A quantum Hall bilayer at total filling 2/3 of a Landau level that is 75% n = 1 and 25% n = 0, with bare Coulomb repulsion

Spin-polarized electrons, half in each of two infinite planes, are confined to a Landau level that is 75% n = 1 and 25% n = 0, at total filling ν = 2/3, with no tunnelling. Lengths are in magnetic lengths ℓ, and energies in e²/ℓ. The pair potential is v(r) = 1/r, with transform v̂(k) = 2π/k. The level's form factor is F = 1 − (3/8)x, with x = k². Between the layers it is v_o = v(√(r² + d²)), for separations d = 0.2, 0.6 and 2. We bound ε, the least interaction energy per particle less the uniform mean field, in this projected model.

Bounds are rounded outwards: lower ones and their terms down, and upper ones (the trial states' energies) up. Gaps and percentages come from the printed numbers.

A particle has on average aₘ ≥ 0 partners of relative angular momentum m in its own layer, and bₘ ≥ 0 in the other. The guiding centres Rⱼ have three nonnegative structure factors s = ⟨|Σⱼσⱼ exp(ik·Rⱼ)|²⟩/N, averaged over angles. In s₊, σ = 1 and the mean density's peak is removed; in s₋, σ = ±1 by layer; and in sₓ, σ flips the layer. With [f] = ∫s f exp(−x/2) dx, x = k² and Laguerre's Lₘ(x),

aₘ = 2/3 − 2(−1)ᵐ + ([Lₘ]₊ + [Lₘ]₋)/2, bₘ = 2/3 + ([Lₘ]₊ − [Lₘ]₋)/2, [Lₘ]ₓ = (−1)ᵐ(2 − bₘ).

The last relation holds because swapping a pair's labels is, by the statistics, swapping its positions. Likewise aₘ = 0 for even m. With U_± = F²(v̂ ± v̂_o)/(8π), ε = ε₀ + ([U₊]₊ + [U₋]₋)/2, where ε₀ = −½∫(U₊ + U₋) exp(−x/2) dx = −0.42104, rounded down. Since s ≥ 0, any W ≤ U has [W] ≤ [U], and any Y ≥ 0 has [Y] ≥ 0. A certificate is a W whose moment the constraints bound from below. Interval arithmetic proves each inequality for all x > 0.

d = 0.2.
W₊ = 0.03465L₀ + 0.0088L₁ + 0.0312L₂ + 0.0021L₃ = 0.07675 − 0.0775x + 0.0375x²/2 − 0.0021x³/6 ≤ U₊
W₋ = 0.02325L₀ + 0.0088L₁ + 0.0116L₂ + 0.0006L₃ = 0.04425 − 0.0338x + 0.0134x²/2 − 0.0006x³/6 ≤ U₋
Y = 0.0001L₀ ≥ 0

x | 0.5 | 1 | 2.2 | 3.1 | 4 | 7.4 | 10 | 18.7
U₊ | 0.4360 | 0.1776 | 0.0090 | 0.0064 | 0.0522 | 0.4576 | 0.9155 | 2.970
W₊ | 0.0426 | 0.0177 | −0.0067 | 0.0063 | 0.0444 | 0.3882 | 0.8268 | 2.895
U₋ | 0.0308 | 0.0177 | 0.0013 | 0.0011 | 0.0103 | 0.1215 | 0.2802 | 1.210
W₋ | 0.0290 | 0.0171 | 0.0013 | 0.0009 | 0.0099 | 0.1205 | 0.2763 | 1.101
Y | 0.0001 | 0.0001 | 0.0001 | 0.0001 | 0.0001 | 0.0001 | 0.0001 | 0.0001

So [W₊]₊ + [W₋]₋ − [Y]ₓ = 0.1606 − 0.1535ν + 0.0115b₀ + 0.0176a₁ + 0.0196b₂ + 0.0027a₃ + 0.0015b₃, and ε ≥ −0.42104 + 0.02913 = −0.39191.

d = 0.6.
W₊ = 0.056L₀ + 0.021L₁ + 0.029L₂ + 0.0025L₃ = 0.1085 − 0.0865x + 0.0365x²/2 − 0.0025x³/6 ≤ U₊
W₋ = 0.052L₀ + 0.021L₁ + 0.024L₂ + 0.0025L₃ = 0.0995 − 0.0765x + 0.0315x²/2 − 0.0025x³/6 ≤ U₋

x | 0.5 | 1 | 2.4 | 2.8 | 4 | 8 | 14.1
U₊ | 0.3861 | 0.1513 | 0.0023 | 0.0005 | 0.0407 | 0.4183 | 1.352
W₊ | 0.0698 | 0.0398 | 0.0003 | 0.0002 | 0.0278 | 0.3712 | 1.349
U₋ | 0.0807 | 0.0441 | 0.0010 | 0.0002 | 0.0218 | 0.2888 | 1.095
W₋ | 0.0651 | 0.0383 | 0.0009 | −0.0004 | 0.0188 | 0.2822 | 0.9841

So [W₊]₊ + [W₋]₋ = 0.228 − 0.217ν + 0.004b₀ + 0.042a₁ + 0.005b₂ + 0.005a₃, and ε ≥ −0.4211 + 0.0416 = −0.3795.

d = 2.
W₊ = 0.06745L₀ + 0.0274L₁ + 0.03065L₂ + 0.0038L₃ = 0.1293 − 0.1001x + 0.04205x²/2 − 0.0038x³/6 ≤ U₊
W₋ = 0.06735L₀ + 0.0274L₁ + 0.03055L₂ + 0.0038L₃ = 0.1291 − 0.0999x + 0.04195x²/2 − 0.0038x³/6 ≤ U₋

x | 0.5 | 1 | 2.5 | 2.6 | 4 | 7 | 9.4 | 9.6
U₊ | 0.2901 | 0.1109 | 0.0006 | 0.0001 | 0.0318 | 0.2508 | 0.5210 | 0.5466
W₊ | 0.0844 | 0.0496 | 0.0006 | 0.00004 | 0.0248 | 0.2416 | 0.5201 | 0.5457
U₋ | 0.1767 | 0.0844 | 0.0006 | 0.0001 | 0.0307 | 0.2483 | 0.5187 | 0.5443
W₋ | 0.0843 | 0.0495 | 0.0005 | 0.00002 | 0.0246 | 0.2403 | 0.5174 | 0.5428

So [W₊]₊ + [W₋]₋ = 0.2672 − 0.2586ν + 0.0001b₀ + 0.0548a₁ + 0.0001b₂ + 0.0076a₃, and ε ≥ −0.4211 + 0.0474 = −0.3737.

Upper bounds come from Hartree–Fock states. In a coherent one every electron is in the layers' even superposition, and in a staggered one each layer has its own shifted copy of the pattern.

State | d = 0.2 | d = 0.6 | d = 2
coherent uniform occupation | −0.2629 | −0.239 | −0.200
coherent stripes | −0.3424 (period 4.6) | −0.314 (period 4.6) | −0.264 (period 4.7)
coherent triangular Wigner crystal | −0.3551 (of holes) | −0.326 (of holes) | −0.274 (of holes)
coherent triangular crystal of 2-particle bubbles | −0.3413 (of holes) | −0.314 (of holes) | −0.265 (of holes)
coherent triangular crystal of 3-particle bubbles | −0.3201 (of holes) | −0.296 (of holes) | −0.252 (of holes)
staggered stripes | −0.3303 (period 9) | −0.307 (period 5.5) | −0.303 (period 4.6)
staggered triangular Wigner crystal | −0.3296 | −0.329 | −0.329
staggered square Wigner crystal | −0.3283 | −0.328 | −0.327
staggered square crystal of 2-particle bubbles | −0.3300 | −0.317 | −0.299

Optimized lower bounds follow, first from the pair constraints up to a given m, and last with one group of them left out.

Constraints | d = 0.2 | d = 0.6 | d = 2 | Time
s ≥ 0 alone | −0.4211 | −0.422 | −0.422 | –
m ≤ 1 | −0.4211 | −0.422 | −0.422 | 0.08 s
m ≤ 3 | −0.3914 | −0.379 | −0.374 | 0.1 s
m ≤ 5 | −0.3895 | −0.378 | −0.374 | 0.2 s
m ≤ 7 | −0.3890 | −0.377 | −0.374 | 0.2 s
m ≤ 11 | −0.3885 | −0.377 | −0.372 | 0.5 s
m ≤ 15 | −0.3885 | −0.377 | −0.371 | 0.7 s
m ≤ 19 | −0.3885 | −0.377 | −0.371 | 0.8 s
m ≤ 19 without the statistics' zeros | −0.3901 | −0.378 | −0.373 | –
m ≤ 18 without aₘ ≥ 0 | −0.3930 | −0.386 | −0.381 | –
m ≤ 19 without bₘ ≥ 0 | −0.3989 | −0.380 | −0.371 | –
m ≤ 19 without sₓ ≥ 0 | −0.3886 | −0.377 | −0.371 | –

With gaps relative to the best trial energy:
At d = 0.2, −0.3885 ≤ ε ≤ −0.3551 (9.4%).
At d = 0.6, −0.377 ≤ ε ≤ −0.329 (15%).
At d = 2, −0.371 ≤ ε ≤ −0.329 (13%).

The first amplitudes at the relaxations' optima are uncertified, and 0 means under 0.0005.

m | 0 | 1 | 2 | 3 | 4 | 5 | 6 | 7
pseudopotential Vₘ in a layer | 0.647 | 0.469 | 0.409 | 0.304 | 0.258 | 0.228 | 0.207 | 0.191
d = 0.2, Vₘ across | 0.598 | 0.449 | 0.384 | 0.301 | 0.257 | 0.228 | 0.207 | 0.191
d = 0.2, aₘ | 0 | 0 | 0 | 1.29 | 0 | 2.53 | 0 | 1.33
d = 0.2, bₘ | 0 | 1.81 | 0 | 0.50 | 2.79 | 0 | 0 | 0
d = 0.6, Vₘ across | 0.515 | 0.409 | 0.347 | 0.290 | 0.251 | 0.225 | 0.205 | 0.190
d = 0.6, aₘ | 0 | 0 | 0 | 0.40 | 0 | 4.96 | 0 | 0.81
d = 0.6, bₘ | 0 | 1.92 | 0 | 1.58 | 0.65 | 0 | 0 | 0
d = 2, Vₘ across | 0.335 | 0.294 | 0.262 | 0.237 | 0.217 | 0.200 | 0.187 | 0.175
d = 2, aₘ | 0 | 0 | 0 | 0.38 | 0 | 4.96 | 0 | 0.88
d = 2, bₘ | 0.10 | 1.89 | 0 | 1.11 | 0.90 | 0 | 0 | 0